The Hartree–Fock weight in trichloroethylene, from energy moments

Trichloroethylene, C₂HCl₃, has the SMILES ClC=C(Cl)Cl, whose order numbers its heavy atoms. It is held planar, with these (y, z) in Å: Cl1 (0.27, 2.11), C2 (−0.45, 0.57), C3 (0.26, −0.56), Cl4 (1.97, −0.61), Cl5 (−0.53, −2.08), H on C2 (−1.53, 0.56). Ĥ is the Coulomb Hamiltonian of 8 electrons (56 more are frozen) in 8 orbitals: 6a″² 24a′² 25a′² 7a″² of Hartree–Fock (RHF) in cc-pVDZ, and the span of their 4 most occupied MP2 natural virtuals. Its rounded integrals define a finite-basis problem, not the continuum one. Energies are in mEh, with totals counted from E(RHF) = −1454.788 Eh. The Fock levels are 6a″ −485 (58% on Cl4), 24a′ −480 (60% on Cl1), 25a′ −458 (41% on Cl4), 7a″ −364 (29% on C2), 8a″ 193 (47% on C2), 26a′ 724, 27a′ 848 and 9a″ 944. Percentages are uncertified weights of orbitals on atoms and, below, of vectors in excitations i → a of the RHF determinant (only the largest are listed).

ψ is the lowest of 900 ¹A′ states (in Cs), with energy E₀. Bound w = |⟨Φ|ψ⟩|², for the RHF determinant Φ, from its Lanczos coefficients a_k (diagonal) and b_k, which encode its energy moments, and a sharp floor under the second level. Bounds are rounded outwards. Widths are taken from the printed bounds; other table entries, intermediate steps and diagnostics use unrounded values.

As exceptions, (V/D)², the share of the variance and the share of the slack come from the printed numbers.

The second ¹A′ level (99% 7a″ → 8a″), rounded down, is β = 358. A verified Cholesky factorization of Ĥ − β plus a rank-one term proves that only ψ lies below it (this step needs the whole matrix, and is not timed below). So w is Φ's whole weight below 358. These are the heaviest excitations in ψ, each with the norm V and mean energy D of its part of ĤΦ, and the first-order weight (V/D)² (all uncertified):
excitation | coupling V | energy D | (V/D)² | weight in ψ
7a″² → 8a″² | 86 | 641 | 0.018 | 0.016
24a′ 25a′ → 26a′ 27a′ | 61 | 2315 | 0.00069 | 0.0011
6a″ 25a′ → 27a′ 9a″ | 58 | 2291 | 0.00064 | 0.00056
24a′² → 26a′ 27a′ | 42 | 2281 | 0.00034 | 0.00055
6a″² → 9a″² | 52 | 2339 | 0.00049 | 0.00049

Their V² make up 47% of the variance, b₁² = 199.85². With a₁ = 0, Cantelli's inequality gives w ≥ 358²/(358² + 199.85²) ≈ 0.762. Next, a₂ = 1814.50, so the Ritz values are 907.25 ∓ √(907.25² + 199.85²) = −21.75 and 1836.25. As E₀ is below the first, averaging (Ĥ − 1836.25)² in Φ gives w ≤ (199.85² + 1836.25²)/1858.00² ≈ 0.989 (Gauss). For the other side, the pivots of the Lanczos matrix minus β start from d₁ = −358, with d₂ = 1814.50 − 358 + 199.85²/358 = 1568.1. Closing the chain with a* = β + b₂²/d₂ = 358 + 658.75²/1568.1 = 634.7 makes β an eigenvalue, with the levels −33.3, 358 and 2124.6 (Gauss–Radau) and the lowest eigenvector (1, −0.1668, 0.1645). No spectrum with these moments has less weight below β (Chebyshev–Markov–Stieltjes), so w ≥ 1/(1 + 0.1668² + 0.1645²) ≈ 0.947.

Repeating this for 8 steps (3 ms to find a_k and b_k), the lowest levels also enclose E₀ (Lehmann, Ritz). The last column uses the uncertified w = 0.97554:
k | a_k | b_k | d_k | a* | E₀ ≥ | E₀ ≤ | w ≥ | w ≤ | width/(1 − w)
1 | 0 | 200 | −358 | 246 | −111.6 | 0 | 0.762 | 1 | 9.7
2 | 1815 | 659 | 1568 | 635 | −33.4 | −21.7 | 0.947 | 0.989 | 1.7
3 | 1553 | 1051 | 919 | 1561 | −29.5 | −25.5 | 0.962 | 0.982 | 0.82
4 | 3224 | 1144 | 1663 | 1146 | −27.9 | −26.7 | 0.9705 | 0.9770 | 0.27
5 | 3090 | 1242 | 1945 | 1151 | −27.32 | −27.04 | 0.9738 | 0.9758 | 0.082
6 | 4664 | 1504 | 3513 | 1002 | −27.128 | −27.082 | 0.97523 | 0.97560 | 0.015
7 | 4024 | 1574 | 3022 | 1178 | −27.0976 | −27.0889 | 0.975481 | 0.975557 | 0.0031
8 | 4079 | 1809 | 2900 | 1486 | −27.0925 | −27.0902 | 0.975527 | 0.975549 | 0.00090

At k = 3, 68% of the slack is in the lower bound, whose spectrum puts 0.028 at 358. The true second level has 1.2×10⁻⁵, and the heaviest excited levels have 0.016 at 631 (96% 7a″² → 8a″²), 0.0027 at 1721 (30% 24a′² → 26a′²) and 0.00048 at 1901 (21% 24a′ 25a′ → 26a′ 27a′), uncertified. Lowering β to 165 or 50 would leave w ≥ 0.917 or 0.705. Knowing E₀ = −27.09 would give Eckart's w ≥ 358/385.09 ≈ 0.929, and Gordon's w ≤ 1/(1 + (27.09/199.85)²) ≈ 0.982, and then [0.9691, 0.9765] at k = 2, [0.9733, 0.9757] at k = 3 and [0.97500, 0.97557] at k = 4.

Varying C3–Cl5 (moving its two sides rigidly), with new orbitals each time:
C3–Cl5 | b₁ | a₂ | b₂ | β | w ≥ (Cantelli) | w at k = 2 | w later | heaviest excitation
1.50 Å | 224 | 1898 | 655 | 342 | 0.699 | [0.938, 0.987] | [0.9689, 0.9720] at k = 5 | 1.9% 7a″² → 8a″²
1.71 Å | 200 | 1815 | 659 | 358 | 0.762 | [0.947, 0.989] | [0.9738, 0.9758] at k = 5 | 1.6% 7a″² → 8a″²
2.00 Å | 249 | 2090 | 676 | 360 | 0.675 | [0.939, 0.987] | [0.9711, 0.9731] at k = 5 | 1.5% 7a″² → 8a″²
2.30 Å | 287 | 1967 | 776 | 148 | 0.210 | [0.721, 0.981] | [0.9520, 0.9544] at k = 6 | 1.3% 7a″² → 8a″²

So w is higher at 1.71 Å than at any other value shown.